Counting the bound states of a sech-type well in three-dimensional hyperbolic space

A particle in three-dimensional hyperbolic space of curvature −1 has H = −∇² + V with V = −8 sech⁴r (ħ²/2m = 1), where r is the distance from a fixed point. How many levels E₀ < E₁ < … lie below the continuum among radial states? Also enclose the highest of them.

Bounds are rounded outwards (lower ones down, upper ones up). Gaps and percentages come from the rounded numbers as printed.

All levels below are those among radial states. Here ∇²ψ = ψ″ + 2ψ′ coth r, with weight sinh²r. Put y = sech²r ∈ (0, 1], so that y′ = −2y tanh r, tanh²r = 1 − y and V = −8y². The continuum starts at 1, which is also the min–max value of any level that doesn't exist.

The Pöschl–Teller potential V₀ = −35y/4 has levels eₙ = 1 − (3/2 − 2n)² for n < 3/4, and a continuum from 1. Since
  V − V₀ = 35y/4 − 8y² = y(35/4 − 8y) ≥ 0
min–max gives E₁ ≥ 1. So there is at most one level among radial states.

Take ψ = (1 + y)φ with φ = (sech r)^(5/3), so that ψ′/φ = (−5/3 − 11y/3) tanh r. Averaging over the normalized φ², ⟨yⁿ⁺¹⟩/⟨yⁿ⟩ = 2(3n + 2)/(6n + 13), so ⟨y⟩ = 4/13, ⟨y²⟩ = 40/247, ⟨y³⟩ = 128/1235 and ⟨y⁴⟩ = 2816/38285. Then
  norm = ⟨1 + 2y + y²⟩ = 1 + 8/13 + 40/247 = 439/247
  kinetic = ⟨25/9 + 85y/9 + 11y²/9 − 121y³/9⟩ = 25/9 + 340/117 + 440/2223 − 15488/11115 = 5543/1235
  potential = ⟨−8y² − 16y³ − 8y⁴⟩ = −320/247 − 2048/1235 − 22528/38285 = −10432/2945
and E₀ ≤ (5543/1235 − 10432/2945)/(439/247) = 36217/68045 < 0.5323. That is below 1, so the count among radial states is exactly one.

For real W(r), integrating ‖ψ′ + Wψ‖² by parts gives H = A†A + U, with A = d/dr + W and U = V + div W − W², where div W = W′ + 2W coth r. As A†A ≥ 0, E₀ ≥ inf U, and a number lies under U if the difference can be written with no negative term. With W = (a + by + ky²) tanh r, U = 2a − a² + (a² − 2ab + a)y + (2ab − 2ak − b² + 3b − 2k − 8)y² + (2ak + b² − 2bk + 5k)y³ + (2bk − k²)y⁴ + k²y⁵, and inf U is largest near a = 1.69, b = 1.32 and k = −0.161. For W = (27/16 + 21y/16 − 5y²/32) tanh r,
  div W = 27/8 + 27y/16 + 17y²/4 − 25y³/32 and W² = 729/256 + 405y/256 − 207y²/64 − 411y³/256 + 445y⁴/1024 − 25y⁵/1024
  U = 135/256 + 27y/256 − 33y²/64 + 211y³/256 − 445y⁴/1024 + 25y⁵/1024
  U − 135/256 = y(y − 1/2)²[(1 − y)(395/1024 − 25y/1024) + 77/5120] + (147/20480)y(y − 6/7)² ≥ 0
so E₀ ≥ 135/256 > 0.5273.

So 0.5273 ≤ E₀ ≤ 0.5323, a gap of 1.1% of its binding energy (0.469). Numerically (uncertified) E₀ ≈ 0.53114. On the same scale the lower bound misses it by 0.82%, and the upper by 0.25%.